Effective mass along ∇z from the ground state's density, in a tetragonal lattice with space group P4₂cm

In the infinite continuum, H = −∇² + (∇²√ρ)/√ρ has ground state √ρ, where

ρ = 1 + 0.15 C₁ + 0.4 C₂ − 0.6 C₃
C₁ = cos x + cos y
C₂ = sin 2z
C₃ = sin x sin y cos z

The coordinates are the phases of the reciprocal basis vectors, in which ∇² = ∂x² + ∂y² + 0.25∂z². For small k along ∇z the lowest band is φ|k|². Bound φ = m/m*, which is also a mean-field condensate's superfluid fraction at this density.

Bounds are rounded outwards (lower ones down, upper ones up). Percentages come from the printed numbers.

For periodic u, the state √ρ exp(iκ(z + u)) has energy κ²J, where J = ⟨ρ|∇(z + u)|²⟩ is a mean over the cell. The best u is exact to order κ², so φ = min J/0.25. Subdividing the cell proves 0.08 ≤ ρ ≤ 1.92, so φ ≥ 0.08. By Cauchy–Schwarz, any conserved current also gives a lower bound. A uniform one gives φ ≥ 1/⟨1/ρ⟩ ≥ 0.78, and straight streamlines (Leggett) the mean of each line's harmonic mean, φ ≥ 0.83. At fixed z, ρ averages to 1 + 0.4 sin 2z, so the best u(z) gives the harmonic mean of that, φ ≤ 0.917.

Any u has a residual r = ∇·ρ∇(z + u), and correcting it would lower J by exactly ⟨r (−∇·ρ∇)⁻¹ r⟩. Replacing ρ there by its extremes puts the minimum between J − R/0.08 and J − R/1.92, where R = ⟨r (−∇²)⁻¹ r⟩. These ten waves are needed, with −∇²f = tf:

wave | t | mean square
f₁ = cos 2z | 1 | 1/2
f₂ = sin x sin y sin z | 2.25 | 1/8
f₃ = sin 2z | 1 | 1/2
f₄ = cos x cos 2z + cos y cos 2z | 2 | 1/2
f₅ = sin x sin y cos z | 2.25 | 1/8
f₆ = sin 4z | 4 | 1/2
f₇ = sin x sin y cos 3z | 4.25 | 1/8
f₈ = cos 2x sin 2z + cos 2y sin 2z | 5 | 1/2
f₉ = sin 2x sin y sin z + sin x sin 2y sin z | 5.25 | 1/4
f₁₀ = cos 2x cos 2y sin 2z | 9 | 1/8

∇z·∇C₁ = 0, ∇z·∇C₂ = 0.5 f₁ and ∇z·∇C₃ = −0.25 f₂. So u = 0 has r = 0.2 f₁ + 0.15 f₂ and R = 0.2²×(1/2)/1 + 0.15²×(1/8)/2.25 ≈ 0.02125, giving −0.063 ≤ φ ≤ 0.956, which gains nothing from below. Next vary u in f₁ and f₂.

−∇·(C₁∇f₁) = f₄
−∇·(C₂∇f₁) = f₆
−∇·(C₃∇f₁) = (1/4) f₅ + (3/4) f₇
−∇·(C₁∇f₂) = (13/8) f₉
−∇·(C₂∇f₂) = (7/8) f₅ − (11/8) f₇
−∇·(C₃∇f₂) = (1/16) f₃ − (5/16) f₈ + (9/16) f₁₀

With coefficients c₁ and c₂, J = 0.25 − 0.2 c₁ − 0.0375 c₂ + 0.5 c₁² + 0.28125 c₂². Near its minimum, u = 0.2 f₁ + 0.07 f₂ has J ≈ 0.2288 and
r = −0.0075 f₂ + 0.002625 f₃ − 0.03 f₄ + 0.0055 f₅ − 0.08 f₆ + 0.1285 f₇ − 0.013125 f₈ − 0.0170625 f₉ + 0.023625 f₁₀.
Then R ≈ 0.00156 (its largest parts being 51% from f₆, 31% from f₇ and 14% from f₄), so 0.837 ≤ φ ≤ 0.912. The best u has the symmetry of ∇z·∇ρ, and all such waves up to a cutoff give:

symmetrized waves in u | J/0.25 ≤ | φ ≥ | φ ≤ | width/(1 − φ) | time
8 with t ≤ 2.25 | 0.915 | 0.846 | 0.912 | 71% | 1 ms
20 with t ≤ 5 | 0.9082 | 0.8984 | 0.9078 | 10% | 5 ms
47 with t ≤ 10 | 0.9073 | 0.9050 | 0.9072 | 2.4% | 2 ms
105 with t ≤ 18 | 0.90696 | 0.90660 | 0.90694 | 0.37% | 6 ms
239 with t ≤ 33 | 0.906905 | 0.906861 | 0.906903 | 0.045% | 10 ms
531 with t ≤ 58 | 0.9068976 | 0.9068938 | 0.9068974 | 0.0039% | 33 ms

So 1.1026605 ≤ m*/m ≤ 1.1026650. Second order in ρ − 1 gives 1 − 0.02125/0.25, which is provably too high, by about 8.7% of 1 − φ. Along ∇x, φ lies in [0.9647, 0.9648], so that direction is lighter.

Changing the modulation gives:

ρ | second order | certified φ
1 + 0.075 C₁ + 0.2 C₂ − 0.3 C₃ | 0.9788 | [0.9783, 0.9784]
1 + 0.4 C₂ − 0.6 C₃ | 0.9150 | [0.9085, 0.9086]
1 + 0.15 C₁ − 0.6 C₃ | 0.9950 | [0.9948, 0.9949]
1 + 0.15 C₁ + 0.4 C₂ | 0.9200 | [0.9152, 0.9153]